Exactly solvable pieces for the spin-2 Heisenberg model on the J₁–J₂ kagome lattice, J = (1, 1)

Spins 2 sit on the infinite J₁–J₂ kagome lattice. Its 2D cell has three sites (A1 to A3), and A2(1,−1) is A2 shifted by (1,−1) cells. Each cell's twelve bonds form two symmetry classes:
class 1, J₁ = 1: A1–A2, A1–A2(1,−1), A1–A3, A1–A3(0,−1), A2–A3, A2–A3(−1,0) (first neighbours, making a connected net)
class 2, J₂ = 1: A1–A2(1,0), A1–A2(0,−1), A1–A3(−1,0), A1–A3(1,−1), A2–A3(0,−1), A2–A3(−1,1) (second neighbours, making separate nets)
H = Σ J Sᵢ·Sⱼ counts each bond once, with ħ = 1. Bound the ground-state energy per site, e.

Decimal bounds are rounded outwards (lower ones down, upper ones up). Gaps and percentages come from the printed numbers.

Let cₖ be the mean of ⟨S·S⟩ over class k. The classes have 2 and 2 bonds per site, so e = 2c₁ + 2c₂. An operator inequality on a small piece, averaged over its symmetry copies, constrains c₁ and c₂ in any state. Minimizing e under such constraints gives a lower bound. A piece's sites are numbered as listed, and a sum of spins shares its letter with its quantum number.

Single bonds allow −6 ≤ c₁, c₂ ≤ 4, so e ≥ −24, with the optimum c = (−6, −6).

Stars.
(a) On the eight-arm star {A1, A2, A3, A2(1,0), A2(0,−1), A3(−1,0), A3(0,−1), A2(1,−1), A3(1,−1)}, K = S₂+…+S₉ and T = S₁+K give S₁·K = (1/2)T(T+1) − (1/2)K(K+1) − 3, with minimum −34 at (K, T) = (16, 14) (next −32 at (15, 13), then −30 at (14, 12)). Its bonds 1–2, 1–3, 1–7, 1–8 (class 1) and 1–4, 1–5, 1–6, 1–9 (class 2) give 4c₁ + 4c₂ ≥ −34, which the last optimum's −48 violates.
By (a), e = (1/2)(4c₁ + 4c₂) ≥ −17, now at c = (−4, −9/2).

Simplices.
(b) On the triangle {A1, A2(1,0), A3(1,−1)}, T = S₁+S₂+S₃ gives S₁·S₂ + S₁·S₃ + S₂·S₃ = (1/2)T(T+1) − 9, with minimum −9 at T = 0 (next −8 at 1, then −6 at 2). Its three bonds of class 2 give 3c₂ ≥ −9, which the last optimum's −27/2 violates.
(c) The triangle {A1, A3, A2(1,0)} has the levels of (b). Its bonds 1–2, 2–3 (class 1) and 1–3 (class 2) give 2c₁ + c₂ ≥ −9, which the last optimum's −25/2 violates.
By (b) and (c), e = (1/3)(3c₂) + (2c₁ + c₂) ≥ −3 − 9 = −12, now at c = (−3, −3).

Complete multipartite pieces gain nothing, as c = (−3, −3) still satisfies all 3 inequalities kept for these pieces, which aren't listed here.

Pieces with weighted inner bonds.
(d) On the four-triangle windmill {A1, A2, A3(−1,0), A3, A2(1,0), A2(0,−1), A3(0,−1), A2(1,−1), A3(1,−1)}, K = S₂+S₃, L = S₄+S₅, M = S₆+S₇, N = S₈+S₉, P = K+L+M+N and T = S₁+P give 3S₁·P + 2S₈·S₉ + 2S₆·S₇ + 2S₄·S₅ + 2S₂·S₃ = (3/2)T(T+1) − (3/2)P(P+1) + N(N+1) + M(M+1) + L(L+1) + K(K+1) − 57, with minimum −78 at (K, L, M, N, P, T) = (2, 2, 2, 2, 8, 6), (2, 2, 2, 3, 9, 7), (2, 2, 3, 3, 10, 8), (2, 3, 3, 3, 11, 9) and (3, 3, 3, 3, 12, 10) (next −76), up to swapping like groups of sites. Its eight class-1 and four class-2 bonds, counted with their weights, give 20c₁ + 12c₂ ≥ −78, which the last optimum's −96 violates.
(e) The four-triangle windmill {A1, A2, A3(0,−1), A3, A2(1,−1), A2(1,0), A3(1,−1), A2(0,−1), A3(−1,0)} has the levels of (d). Its four class-1 and eight class-2 bonds, counted with their weights, give 12c₁ + 20c₂ ≥ −78, which the last optimum's −96 violates.
By (d) and (e), e = (1/16)(20c₁ + 12c₂) + (1/16)(12c₁ + 20c₂) ≥ −39/8 − 39/8 = −39/4, now at c = (−39/16, −39/16).

Trial states give upper bounds.
Point the spins in a plane, with A1 at 0°, A2 at 120°, A3 at 240° in every cell. Then c₁ = 4cos 120° and c₂ = 4cos 120°, so e ≤ −8.
Put A3 down and A1 and A2 up in every cell. Then 4 of 6 and 4 of 6 bonds are antiparallel, so c = (−4/3, −4/3) and e ≤ −16/3 < −5.3333.
On each antiparallel bond, with i up and j down, now apply exp(−2iθ SˣᵢSʸⱼ), and write s = sin θ, u = cos θ. These gates commute, and a partner of spin S shortens a site's mean spin by u^(2S). Summing 2S over a site's partners gives m = 16 (A1, A2) and 32 (A3). With g = uᵐ⁻¹, a gated bond's ⟨S·S⟩ is multiplied by gᵢgⱼ + s(gᵢ + gⱼ), and any other's by u^(2S) for each partner that its ends don't share:
  c₁ = (4/3)u⁸ − (8/3)u⁴⁶ − (8/3)su¹⁵ − (8/3)su³¹
  c₂ = (4/3)u¹⁶ − (8/3)u⁴⁶ − (8/3)su¹⁵ − (8/3)su³¹
At s = 0.05, c ≈ (−1.4565, −1.4697) and e ≤ −5.8524.

Each row keeps the pieces above it, except in the last column. Gaps run from the exact fractions above to the −8 of the coplanar state, relative to its magnitude.
pieces added | inequalities kept for these pieces (the strongest for each left side) | e ≥ | gap | e ≥ from these and single bonds
single bonds | 4 | −24.0000 | 200% | −24.0000
stars | 7 | −17.0000 | 113% | −17.0000
simplices | 3 | −12.0000 | 50% | −12.0000
complete multipartite pieces | 3 | −12.0000 | 50% | −18.0000
pieces with weighted inner bonds | 138 | −9.7500 | 22% | −9.7500
The last column also rests on:
  4c₁ + 4c₂ ≥ −36, from equal weights on the complete bipartite graph of 2 + 4 sites {A1, A1(1,0), A3, A2(1,0), A2(1,−1), A3(1,−1)}
  for complete multipartite pieces, e = (1/2)(4c₁ + 4c₂) ≥ −18
Of the inequalities kept in all rows together, 145 aren't printed above, as no bound in the table needs them.

So −9.7500 ≤ e ≤ −8.0000. The coplanar state, with c = (−2, −2), leaves slack 14 in (d) and 14 in (e). Multiplied by 1/16 and 1/16, that is 50% and 50% of the gap of 7/4. With e ≤ −8, single bonds and the lettered inequalities force −3.750 ≤ c₁ ≤ −1.000; −3.000 ≤ c₂ ≤ −0.250.

Varying J₂ alone also uses:
  16c₁ ≥ −42, from weights 3 (1–2, 1–3, 1–4, 1–5) and 2 (2–3, 4–5) on the bow tie {A1, A2, A3, A3(0,−1), A2(1,−1)}
  16c₂ ≥ −42, from weights 3 (1–2, 1–3, 1–4, 1–5) and 2 (2–3, 4–5) on the bow tie {A1, A2(1,0), A3(1,−1), A2(0,−1), A3(−1,0)}
  24c₁ + 4c₂ ≥ −70, from weights 5 (1–2, 1–3, 1–4, 1–5) and 2 (2–4, 2–5, 3–4, 3–5) on the square pyramid {A1, A2, A2(1,−1), A3, A3(0,−1)}
The bound is then a broken line:
J₂ | optimal c | e ≥
0 to 1/6 | (−21/8, −7/4) | −21/4 − (7/2)J₂
1/6 to 3/5 | (−33/13, −59/26) | −66/13 − (59/13)J₂
3/5 to 5/3 | (−39/16, −39/16) | −39/8 − (39/8)J₂
5/3 to 2 | (−17/8, −21/8) | −17/4 − (21/4)J₂